A ground-state bootstrap for the chain with the chiral three-spin term XXZ in a field

Each site n ∈ ℤ has a spin ½, with Pauli matrices Xₙ, Yₙ, Zₙ, and

H = Σₙ [XₙXₙ₊₁Zₙ₊₂ − 0.5 Zₙ].

Without a trial state, bound ⟨Zₙ⟩ and the energy per site, e, in every translation-invariant ground state.

Bounds are rounded outwards (lower ones down, upper ones up). Widths and percentages come from the printed bounds.

A ground state is stationary and no local operator A can lower its energy, so ⟨[H, A]⟩ = 0 and ⟨A†[H, A]⟩ ≥ 0. Here

[H, Xₙ] = 2i(−0.5Yₙ + Xₙ₋₂Xₙ₋₁Yₙ),
[H, Yₙ] = 2i(0.5Xₙ − Xₙ₋₂Xₙ₋₁Xₙ + Xₙ₋₁ZₙZₙ₊₁ + ZₙXₙ₊₁Zₙ₊₂),
[H, Zₙ] = 2i(−Xₙ₋₁YₙZₙ₊₁ − YₙXₙ₊₁Zₙ₊₂).

A semidefinite program over locally translation-invariant density matrices on four spins gives only ⟨Zₙ⟩ ≥ −1. Each line adds one equation, or the real part of one inequality, rescaled and with its strings translated to the origin. It was picked for its gain and brevity, from up to 12 violated ones tried at that step. Its value at the previous optimum and the program's new bound follow. Any last steps that gained almost nothing are left out.
- A = X₁X₂ + iY₁X₂ − Y₁Y₂: ⟨5Z₁ + 2X₁X₂ − 2Z₁Z₂ − 6X₁X₂Z₃ − 2X₁X₂Z₄ + 2X₁X₂Z₃Z₄⟩ ≥ 2 (was −7.00), and now ⟨Zₙ⟩ ≥ −0.610.
- A = X₂ − 2Z₁X₂ − 2iZ₁Y₂: ⟨13Z₁ − 4Z₁Z₂ − 18X₁X₂Z₃⟩ ≥ 8 (was −0.94), and now ⟨Zₙ⟩ ≥ −0.312.
- A = Z₁Y₂X₃: ⟨2Y₁Z₂Y₃ + Z₁X₂X₃ − Z₁Y₂Y₃ + 2Z₁Z₂Z₄⟩ = 0 (was −0.76), and now ⟨Zₙ⟩ ≥ −0.305.
- A = Z₁X₂ + iZ₁Y₂: ⟨Z₁ − 2X₁X₂Z₃⟩ ≥ 1 (was 0.96), and now ⟨Zₙ⟩ ≥ −0.298.

Starting afresh from ⟨Zₙ⟩ ≤ 1:
- A = Z₁Y₂X₃: ⟨2Y₁Z₂Y₃ + Z₁X₂X₃ − Z₁Y₂Y₃ + 2Z₁Z₂Z₄⟩ = 0 (was 2.00), and now ⟨Zₙ⟩ ≤ 0.823.
- A = Y₁X₂: ⟨X₁X₂ − Y₁Y₂ + 2Z₁Z₃ − 2X₁X₂X₃X₄⟩ = 0 (was 0.85), and now ⟨Zₙ⟩ ≤ 0.787.
- A = Z₁Y₂X₄: ⟨Z₁X₂X₄ − Z₁Y₂Y₄⟩ = 0 (was 0.20), and now ⟨Zₙ⟩ ≤ 0.780.

Starting afresh from e ≤ 0.867:
- A = X₁X₂ + iY₁X₂ − Y₁Y₂: ⟨5Z₁ + 2X₁X₂ − 2Z₁Z₂ − 6X₁X₂Z₃ − 2X₁X₂Z₄ + 2X₁X₂Z₃Z₄⟩ ≥ 2 (was −10.17), and now e ≤ 0.091.
- A = Z₁X₂ + iZ₁Y₂: ⟨Z₁ − 2X₁X₂Z₃⟩ ≥ 1 (was −0.18), and now e ≤ −0.499.

The state may be averaged over complex conjugation and over the Pauli strings that commute with H, which settles many equations. With the remaining ones that fit the window (for single strings A within it), and the inequalities of all A on k adjacent spins, the bounds are as follows. Widths are those of e, relative to the estimate |e| ≈ 0.79601 from the trial state below.

spins | k | equations | ⟨Zₙ⟩ | e | width / |e| | time
3 | 1 | 0 | −0.837 to 1 | −1.078 to 0.001 | 136% | 0.07 s
4 | 2 | 4 | −0.276 to 0.780 | −0.867 to −0.499 | 46% | 0.1 s
5 | 3 | 18 | 0.376 to 0.764 | −0.7993 to −0.694 | 13% | 0.6 s
6 | 3 | 77 | 0.413 to 0.751 | −0.7993 to −0.698 | 13% | 7 s

A matrix-product state of bond dimension 32 has ⟨Zₙ⟩ = 0.7406 and proves e ≤ −0.79601. On six spins:

conditions | ⟨Zₙ⟩
equations only | −0.751 to 0.751
equations, k = 1 | −0.483 to 0.751
equations, k = 2 | −0.076 to 0.751
equations, k = 3 | 0.413 to 0.751
e ≤ −0.79601 only | 0.659 to 0.774
equations, k = 3, e ≤ −0.79601 | 0.708 to 0.742

The interval from commutators, of width 0.338, is 2.9 times wider than the one from the trial energy, of width 0.115. On six spins positivity alone gives e ≥ −0.7993, and commutators add nothing to these digits. Without a trial state, the best bounds are 0.413 ≤ ⟨Zₙ⟩ ≤ 0.751 and −0.7993 ≤ e ≤ −0.698. They come from the first table's row for six spins. The programs' certificates are not printed.